Thermal magnetization of the spin-½ XY ferromagnet in a field on the NbO net at T = 10

The infinite NbO net has sites A, B and C in each cell (x,y,z). The bonds are A–B, A–B(−1,−1,0), A–C, A–C(−1,0,−1), B–C(0,1,0), B–C(0,0,−1) and their translates, where a bare letter means cell 0. Each site has Pauli matrices X, Y, Z, and H is the sum of −XᵢXⱼ − YᵢYⱼ over bonds and −3 Zᵢ over sites. Bound ⟨Z₁⟩, where spin 1 is on A, in any equilibrium state at temperature T = 10 that has all of H's symmetries.

Bounds are rounded outwards (lower ones down, upper ones up), unless marked "about". Gaps come from the printed numbers.

In equilibrium no local operator a can lower the free energy, which gives the energy–entropy balance ⟨a†[H,a]⟩/T ≥ ⟨a†a⟩ ln(⟨a†a⟩/⟨aa†⟩). The right side is convex, and so at least its tangent (1 + t)⟨a†a⟩ − c⟨aa†⟩ whenever c ≥ eᵗ.

Number the nearby sites 2 = B, 3 = B(−1,−1,0), 4 = C, 5 = C(−1,0,−1), 6 = A(1,1,0), 7 = C(0,1,0), 8 = C(0,0,−1). Then [H, X₁] = 2iZ₁Y₂ + 2iZ₁Y₃ + 2iZ₁Y₄ + 2iZ₁Y₅ − 6iY₁ and [H, Z₁] = 2iY₁X₂ − 2iX₁Y₂ + 2iY₁X₃ − 2iX₁Y₃ + 2iY₁X₄ − 2iX₁Y₄ + 2iY₁X₅ − 2iX₁Y₅, and so on. Symmetry, with complex conjugation, reduces the averages needed below to m₁ = ⟨Z₁⟩, m₂ = ⟨X₁X₂⟩, m₃ = ⟨Z₁Z₂⟩, m₄ = ⟨X₂X₃⟩, m₅ = ⟨X₂X₄⟩, m₆ = ⟨X₁X₂Z₃⟩, m₇ = ⟨X₁X₂Z₄⟩, m₈ = ⟨Z₁X₂X₃⟩ and m₉ = ⟨Z₁X₂X₄⟩. Each inequality is scaled to whole numbers.

For a lower bound:
a = X₂ + iY₂ has ⟨a†a⟩ = 2 − 2m₁, ⟨aa†⟩ = 2 + 2m₁ and ⟨a†[H,a]⟩ = −12 + 12m₁ + 16m₂, and with t = −1/4, c = 11/14 gives −79 + 299m₁ + 112m₂ ≥ 0.
a = X₂ + iY₂ + Z₁X₂ + iZ₁Y₂ has ⟨a†a⟩ = 4 − 4m₃, ⟨aa†⟩ = 4 + 8m₁ + 4m₃ and ⟨a†[H,a]⟩ = −24 + 64m₂ + 24m₃, and with t = −1/4, c = 11/14 gives −79 + 220m₁ + 224m₂ + 299m₃ ≥ 0.
a = Z₂ + iX₁Y₂ − iY₁X₂ − Z₁ has ⟨a†a⟩ = 4 + 8m₂ − 4m₃, ⟨aa†⟩ = 4 − 8m₂ − 4m₃ and ⟨a†[H,a]⟩ = 16 + 80m₂ − 16m₃ + 16m₄ + 32m₅, and with t = 1, c = 11/4 gives 23 − 150m₂ − 23m₃ + 8m₄ + 16m₅ ≥ 0.
Added with weights 14, 1, 12, these make −909 + 4406m₁ − 8m₂ + 23m₃ + 96m₄ + 192m₅ ≥ 0. As no m exceeds 1 in size, m₁ ≥ 295/2203, about 0.134.

For an upper bound:
a = Z₂ + Z₁ − Z₁Z₂ has ⟨a†a⟩ = 3 − 4m₁ + 2m₃, ⟨aa†⟩ = 3 − 4m₁ + 2m₃ and ⟨a†[H,a]⟩ = 48m₂ − 16m₆ − 32m₇, and with t = 0, c = 1 gives 3m₂ − m₆ − 2m₇ ≥ 0.
a = X₁X₂ + Y₁Y₂ + Z₁Z₂ has ⟨a†a⟩ = 3 − 4m₂ − 2m₃, ⟨aa†⟩ = 3 − 4m₂ − 2m₃ and ⟨a†[H,a]⟩ = 48m₂ − 16m₄ − 32m₅, and with t = 0, c = 1 gives 3m₂ − m₄ − 2m₅ ≥ 0.
a = X₂ − iY₂ + X₁ − iY₁ has ⟨a†a⟩ = 4 + 4m₁ + 4m₂, ⟨aa†⟩ = 4 − 4m₁ + 4m₂ and ⟨a†[H,a]⟩ = 24 + 16m₁ + 56m₂ − 8m₃ − 8m₈ − 16m₉, and with t = 1/2, c = 5/3 gives 23 − 83m₁ + 47m₂ − 6m₃ − 6m₈ − 12m₉ ≥ 0.
a = X₂ − iY₂ − X₁ + iY₁ has ⟨a†a⟩ = 4 + 4m₁ − 4m₂, ⟨aa†⟩ = 4 − 4m₁ − 4m₂ and ⟨a†[H,a]⟩ = 24 + 32m₁ + 8m₂ + 8m₃ + 8m₈ + 16m₉, and with t = 1, c = 11/4 gives 27 − 79m₁ − 11m₂ + 4m₃ + 4m₈ + 8m₉ ≥ 0.
a = X₂ − iY₂ − X₁Z₂ + iY₁Z₂ has ⟨a†a⟩ = 4 + 4m₁ + 4m₂, ⟨aa†⟩ = 4 − 4m₁ − 4m₂ and ⟨a†[H,a]⟩ = 32 + 32m₁ + 80m₂ + 8m₄ + 16m₅ + 8m₆ + 16m₇, and with t = 1, c = 11/4 gives 31 − 79m₁ − 55m₂ + 4m₄ + 8m₅ + 4m₆ + 8m₇ ≥ 0.
Added with weights 8, 8, 2, 3, 2, these make 189 − 561m₁ − m₂ ≥ 0. As no m exceeds 1 in size, m₁ ≤ 190/561, about 0.339.

Imposing this for every a on k connected sites, at 12 equally spaced t up to ±1.1, with stationarity and positive density matrices on k + 1 sites, is a semidefinite program. Gaps are relative to the last interval's midpoint, 0.279.
k | shapes of k sites | unknown averages | m₁ ≥ | m₁ ≤ | gap | time
1 | 1 | 3 | −0.057 | 0.430 | 175% | 0.08 s
2 | 1 | 13 | 0.227 | 0.320 | 33% | 0.2 s
3 | 2 | 75 | 0.245 | 0.313 | 24% | 2 s

At k = 3, the range is [−1.000, 1.000] without the balance inequalities, [0.245, 0.603] with only the negative t, [0.194, 0.313] with only the positive t, and [0.243, 0.319] with four t up to ±0.9. Leaving out stationarity changes neither end by as much as 0.001. At other temperatures, with the t spaced to suit, it is [0.072, 0.077] at T = 40, [0.138, 0.156] at T = 20, [0.344, 0.566] at T = 5 and [0.344, 0.823] at T = 5/2.